Bosons with frustrated hopping on the maple-leaf lattice at fixed chemical potential: moment bootstrap

Each site of the infinite maple-leaf lattice (the 3.3.3.3.6 tiling, whose bonds form disjoint hexagons, disjoint triangles and dimers) holds any number of bosons, n = b†b. A site has 2 hexagon bonds, 2 triangle bonds and 1 dimer bond.
H = Σ_hexagon (b_i†b_j + h.c.) + 3 Σ_triangle (b_i†b_j + h.c.) + ½ Σ_dimer (b_i†b_j + h.c.) + 6 Σ n_i(n_i − 1).
Bound e, the lowest energy per site over all particle numbers.

Bounds and proved ranges are rounded outwards (lower ends down, upper ends up). Gaps come from the rounded bounds.

For a first lower bound, dropping (b_i + b_j)†(b_i + b_j) ≥ 0 from every bond leaves 6n(n − 1) − (17/2)n on each site. For n = 0, 1, 2, … this convex function starts 0, −17/2, −5, 21/2, so e ≥ −17/2.

Trial states give the upper bounds −1.58 from a mean-field product with ⟨n⟩ = 0.64 to 0.70 and |⟨b⟩| = 0.69 to 0.74; −1.82 from a product of clusters of 3 sites.

The bootstrap works with the moments of a large periodic lattice's ground state, which stays a ground state when averaged over the space group, complex conjugation and the global phase. Let 1 be a neighbour of site 0 across a hexagon bond, 2 be a neighbour across a triangle bond and 3 be a neighbour across a dimer bond, and average over the choices. Then
e = 6⟨b†²b²⟩ + 2⟨b₀†b₁⟩ + 6⟨b₀†b₂⟩ + ½⟨b₀†b₃⟩.
Minimizing this under constraints that the ground state obeys gives a lower bound. For any operators O, the matrix ⟨O†O′⟩ is positive (positivity), and ⟨[H, O]⟩ = 0 (stationarity). As no O can lower the energy, the matrix G(O, O′) = ½⟨O†[H, O′] + O′†[H, O]⟩ is positive too (stability). For example,
G(b, b) = −12⟨b†²b²⟩ − 2⟨b₀†b₁⟩ − 6⟨b₀†b₂⟩ − ½⟨b₀†b₃⟩
G(b†, b†) = 24⟨n⟩ + 12⟨b†²b²⟩ + 2⟨b₀†b₁⟩ + 6⟨b₀†b₂⟩ + ½⟨b₀†b₃⟩
G(n, n) = −2⟨b₀†b₁⟩ − 6⟨b₀†b₂⟩ − ½⟨b₀†b₃⟩
G(b², b²) = −12⟨b†²b²⟩ − 24⟨b†³b³⟩ − 4⟨b₀†²b₀b₁⟩ − 12⟨b₀†²b₀b₂⟩ − ⟨b₀†²b₀b₃⟩
G(b†b², b†b²) = −12⟨b†²b²⟩ − 36⟨b†³b³⟩ − 12⟨b†⁴b⁴⟩ − 4⟨b₀†²b₀b₁⟩ − 12⟨b₀†²b₀b₂⟩ − ⟨b₀†²b₀b₃⟩ − 2⟨b₀†³b₀²b₁⟩ − 6⟨b₀†³b₀²b₂⟩ − ½⟨b₀†³b₀²b₃⟩
G(b†², b†²) = 24 + 192⟨n⟩ + 156⟨b†²b²⟩ + 24⟨b†³b³⟩ + 8⟨b₀†b₁⟩ + 24⟨b₀†b₂⟩ + 2⟨b₀†b₃⟩ + 4⟨b₀†²b₀b₁⟩ + 12⟨b₀†²b₀b₂⟩ + ⟨b₀†²b₀b₃⟩
G(b, b†b²) = −12⟨b†²b²⟩ − 12⟨b†³b³⟩ − 2⟨b₀†²b₀b₁⟩ − 6⟨b₀†²b₀b₂⟩ − ½⟨b₀†²b₀b₃⟩

The first rung is positivity for the operators 1, b₀², b₀³, and b, b† and n on site 0 and its 5 neighbours. Later rungs add stationarity and stability, which grow with the moments in use, and these groups of operators with their adjoints (not counting any that the first rung has):
hops (10 operators): b_i†b_j, n_j on bonds at site 0
far (48 operators): b within three steps
cubics (52 operators): b_i, n_i b_i, n_i b_j, b_i†b_j² on the hops' bonds
pairs (21 operators): b_i², b_i b_j there
quartics (31 operators): b_i†²b_i², b_i†²b_i b_j, n_i n_j there
integers: ⟨O†(n₀ − m)(n₀ − m − 1)O′⟩ is positive, for m = 0…3 and O of degree 2 or less
Each dual certificate is checked in interval arithmetic. Its residual is controlled by a priori bounds ⟨b†ᵏbᵏ⟩ ≤ 1.8, 1.3, 1.4, 1.6, … for k = 1, 2, …, which follow from G(bᵏ, bᵏ) ≥ 0.

Each row keeps the earlier constraints. Where there was a choice, the first column shows the gap that each candidate would leave, and the best was taken. Gaps to −1.82 are relative to the size of the best trial state's hopping energy, which is 2.41.
gap if added | added | moments | largest matrix | e ≥ | gap | seconds (other candidates excluded)
– | first rung | 19 | 7 | −4.81 | 124% | 0.04
– | stationarity and stability | 42 | 7 | −4.81 | 124% | 0.03
hops 63%, far 124%, cubics 41%, pairs 124%, quartics 124%, integers 124% | cubics | 278 | 32 | −2.80 | 41% | 0.1
hops 38%, far 37%, pairs 38%, quartics 39%, integers 34% | integers | 467 | 32 | −2.65 | 34% | 0.3
hops 34%, far 30%, pairs 34%, quartics 34% | far | 994 | 56 | −2.54 | 30% | 2
hops 30%, pairs 29%, quartics 28% | quartics | 1169 | 56 | −2.50 | 28% | 3
hops 26%, pairs 28% | hops | 4377 | 56 | −2.44 | 26% | 76
– | pairs | 4377 | 56 | −2.44 | 26% | 77
The last rung has 578 stationarity equations. Its gap is 50% without stability, 32% without cubics, 30% without far, 29%* without quartics, 28% without hops, 27% without integers, 27% without stationarity and still 26% without pairs. An asterisk means that the solver stalled short of the optimum, and the entry is the best that was certified with those constraints or some of them.

Some optimal moments of the first and last rungs follow. They are uncertified, and quantities at an optimum use their unrounded values. Extremizing a moment on the last rung, with the energy held below the best trial state's, proves a range for it. A dash marks a first-rung moment that isn't in e, or a range that wasn't calculated.
moment | first rung | last rung | proved range
⟨n⟩ | 1.00 | 0.80 | 0.51 to 1.03
⟨b†²b²⟩ | 0.00 | 0.11 | 0.01 to 0.21
⟨b₀†b₁⟩ | −0.97 | −0.53 | −0.67 to −0.04
⟨b₀†b₂⟩ | −0.500 | −0.347 | –
⟨b₀†b₃⟩ | 0.277 | 0.096 | –
⟨n₀n₁⟩ | – | 0.578 | –
⟨b†³b³⟩ | – | 0.009 | –
At the last optimum, G(b, b†b²)² ≤ G(b, b) G(b†b², b†b²) reads 0.360² ≤ 1.78 × 0.617. The bounds leave open whether the density is exactly 1. Maximizing e under the same constraints, with no trial state, gives e ≤ −0.80. In all, −2.44 ≤ e ≤ −1.82. Fitted to the last rung's moments, the operator A ≈ b₀ + 0.82n₀b₀ + 0.21 Σ_hexagon b_j + 0.88 Σ_triangle b_j + 0.15 Σ_dimer b_j − 0.055n₀ Σ_hexagon b_j − 0.13n₀ Σ_triangle b_j − 0.044n₀ Σ_dimer b_j + 0.024 Σ_hexagon n_j b_j + 0.46 Σ_triangle n_j b_j − 0.01 Σ_dimer n_j b_j has ⟨A†A⟩ = 0.0035 before rounding, against 0.80 for its first term alone, so its square is a nearly tight constraint.

With stationarity, stability, cubics, integers and far added, at other chemical potentials:
coefficient of Σ n | e ≥ | trial state's e | ⟨n⟩
−3 | −5.50 | −4.53 | 0.77 to 1.27
−6 | −9.12 | −7.69 | 0.93 to 1.56